Testing the largest local energy for a well between two plateaus

(a) A particle on the line has H = −d²/dx² + V with V = 2 tanh³x + 8 tanh²x + (1/2) tanh x (ħ²/2m = 1). E₀ is its lowest energy. Put t = tanh x ∈ (−1, 1), so that t′ = 1 − t² and V = 2t³ + 8t² + t/2, which tends to 11/2 on the left and 21/2 on the right. Let φ > 0 have −φ′/φ = W, where W = −3t. Prove or refute the claim E₀ ≤ sup Hφ/φ.
(b) A particle on the line has H = −d²/dx² + V with V = 2 tanh³x + 8 tanh²x + tanh x (ħ²/2m = 1). Put t = tanh x ∈ (−1, 1), so that t′ = 1 − t² and V = 2t³ + 8t² + t, which tends to 5 on the left and 11 on the right. Let φ > 0 have −φ′/φ = W, where W = 1 − 4t. The rest is as in (a).
(c) A particle on the line has H = −d²/dx² + V with V = 2 tanh³x + 8 tanh²x + 4 tanh x (ħ²/2m = 1). Put t = tanh x ∈ (−1, 1), so that t′ = 1 − t² and V = 2t³ + 8t² + 4t, which tends to 2 on the left and 14 on the right. Let φ > 0 have −φ′/φ = W, where W = −3t − 2. The rest is as in (a).

Bounds are rounded outwards (lower ones down, upper ones up). Gaps and percentages come from the rounded numbers as printed.

(a) The local energy is U = Hφ/φ = V + W′ − W². Here
  W′ = 3t² − 3 and W² = 9t²
  U = 2t³ + 2t² + t/2 − 3
  3/2 − U = −2t³ − 2t² − t/2 + 9/2 = (1 − t)[2(t + 1)² + 5/2] ≥ 0
so sup U ≤ 3/2 = 1.5. That would bound E₀ if φ were a trial state, but it is not normalizable.

The other half of Barta's inequality, E₀ ≥ inf U, holds for any other W too, and needs no decay. With W = at, U = 2t³ + (−a² − a + 8)t² + t/2 + a, and inf U is largest near a = 1.90. For W = 7t/4,
  W′ = 7/4 − 7t²/4 and W² = 49t²/16
  U = 2t³ + 51t²/16 + t/2 + 7/4
  U − 5/3 = 2t³ + 51t²/16 + t/2 + 1/12 = (3/4)(t + 1/3)² + t²(2t + 39/16) ≥ 0
so E₀ ≥ 5/3 > 1.66. That exceeds 3/2, so the claim is false.

Upper bound. Take ψ = χ = e^(−x/4) (sech x)^(5/2), so that ψ′/χ = −5t/2 − 1/4. Averaging over the normalized χ², (n + 5)⟨tⁿ⁺¹⟩ = n⟨tⁿ⁻¹⟩ − (1/2)⟨tⁿ⟩, so ⟨t⟩ = −1/10, ⟨t²⟩ = 7/40 and ⟨t³⟩ = −23/560. Then
  kinetic = ⟨25t²/4 + 5t/4 + 1/16⟩ = 35/32 − 1/8 + 1/16 = 33/32
  potential = ⟨2t³ + 8t² + t/2⟩ = −23/280 + 7/5 − 1/20 = 71/56
and E₀ ≤ 33/32 + 71/56 = 515/224 < 2.30.

So 1.66 ≤ E₀ ≤ 2.30, a gap of 28% of the zero-point energy (2.29). Numerically (uncertified) E₀ ≈ 2.286. On the same scale the lower bound misses it by 27%, and the upper by 0.61%.

(b) Here
  W′ = 4t² − 4 and W² = 16t² − 8t + 1
  U = 2t³ − 4t² + 9t − 5
  2 − U = −2t³ + 4t² − 9t + 7 = (1 − t)[2(t − 1/2)² + 13/2] ≥ 0
so sup U ≤ 2. That would bound E₀ if φ were a trial state, but it is not normalizable.

With W = kt² + bt + a, U = −k²t⁴ + (−2bk − 2k + 2)t³ + (−2ak − b² − b + 8)t² + (−2ab + 2k + 1)t + b − a², and inf U is largest near a = 0.343, b = 2.32 and k = 0.304. For W = 3t²/10 + 23t/10 + 1/3,
  W′ = −3t³/5 − 23t²/10 + 3t/5 + 23/10 and W² = 9t⁴/100 + 69t³/50 + 549t²/100 + 23t/15 + 1/9
  U = −9t⁴/100 + t³/50 + 21t²/100 + t/15 + 197/90
  U − 13/6 = (1/20)(t + 2/3)² + t²(t + 1)(11/100 − 9t/100) + t²/20 ≥ 0
so E₀ ≥ 13/6 > 2.166. That exceeds 2, so the claim is false.

Upper bound. Take ψ = χ = e^(−x/2) (sech x)^(5/2), so that ψ′/χ = −5t/2 − 1/2. Averaging over the normalized χ², (n + 5)⟨tⁿ⁺¹⟩ = n⟨tⁿ⁻¹⟩ − ⟨tⁿ⟩, so ⟨t⟩ = −1/5, ⟨t²⟩ = 1/5 and ⟨t³⟩ = −3/35. Then
  kinetic = ⟨25t²/4 + 5t/2 + 1/4⟩ = 5/4 − 1/2 + 1/4 = 1
  potential = ⟨2t³ + 8t² + t⟩ = −6/35 + 8/5 − 1/5 = 43/35
and E₀ ≤ 1 + 43/35 = 78/35 < 2.229.

So 2.166 ≤ E₀ ≤ 2.229, a gap of 2.8% of the zero-point energy (2.24). Numerically (uncertified) E₀ ≈ 2.2109. On the same scale the lower bound misses it by 2.0%, and the upper by 0.81%.

(c) Here
  W′ = 3t² − 3 and W² = 9t² + 12t + 4
  U = 2t³ + 2t² − 8t − 7
  1 − U = −2t³ − 2t² + 8t + 8 = (t + 1)[2(t + 1)(1 − t) + 6] ≥ 0
so sup U ≤ 1. That would bound E₀ if φ were a trial state, but it is not normalizable.

With W = bt + a, U = 2t³ + (−b² − b + 8)t² + (4 − 2ab)t + b − a², and inf U is largest near a = 0.884 and b = 1.87. For W = 93t/50 + 22/25,
  W′ = 93/50 − 93t²/50 and W² = 8649t²/2500 + 2046t/625 + 484/625
  U = 2t³ + 6701t²/2500 + 454t/625 + 1357/1250
  U − 41/40 = 2t³ + 6701t²/2500 + 454t/625 + 303/5000 = (t + 1/6)²(2t + 15103/7500) + (1259/270000 − t/2500) ≥ 0
so E₀ ≥ 41/40 = 1.025. That exceeds 1, so the claim is false.

Upper bound. Take ψ = χ = e^(−x) sech²x, so that ψ′/χ = −2t − 1. Averaging over the normalized χ², (n + 4)⟨tⁿ⁺¹⟩ = n⟨tⁿ⁻¹⟩ − 2⟨tⁿ⟩, so ⟨t⟩ = −1/2, ⟨t²⟩ = 2/5 and ⟨t³⟩ = −3/10. Then
  kinetic = ⟨4t² + 4t + 1⟩ = 8/5 − 2 + 1 = 3/5
  potential = ⟨2t³ + 8t² + 4t⟩ = −3/5 + 16/5 − 2 = 3/5
and E₀ ≤ 3/5 + 3/5 = 6/5 = 1.2.

So 1.025 ≤ E₀ ≤ 1.200, a gap of 22% of the binding energy (0.804 below the continuum at 2). Numerically (uncertified) E₀ ≈ 1.1957. On the same scale the lower bound misses it by 21%, and the upper by 0.53%.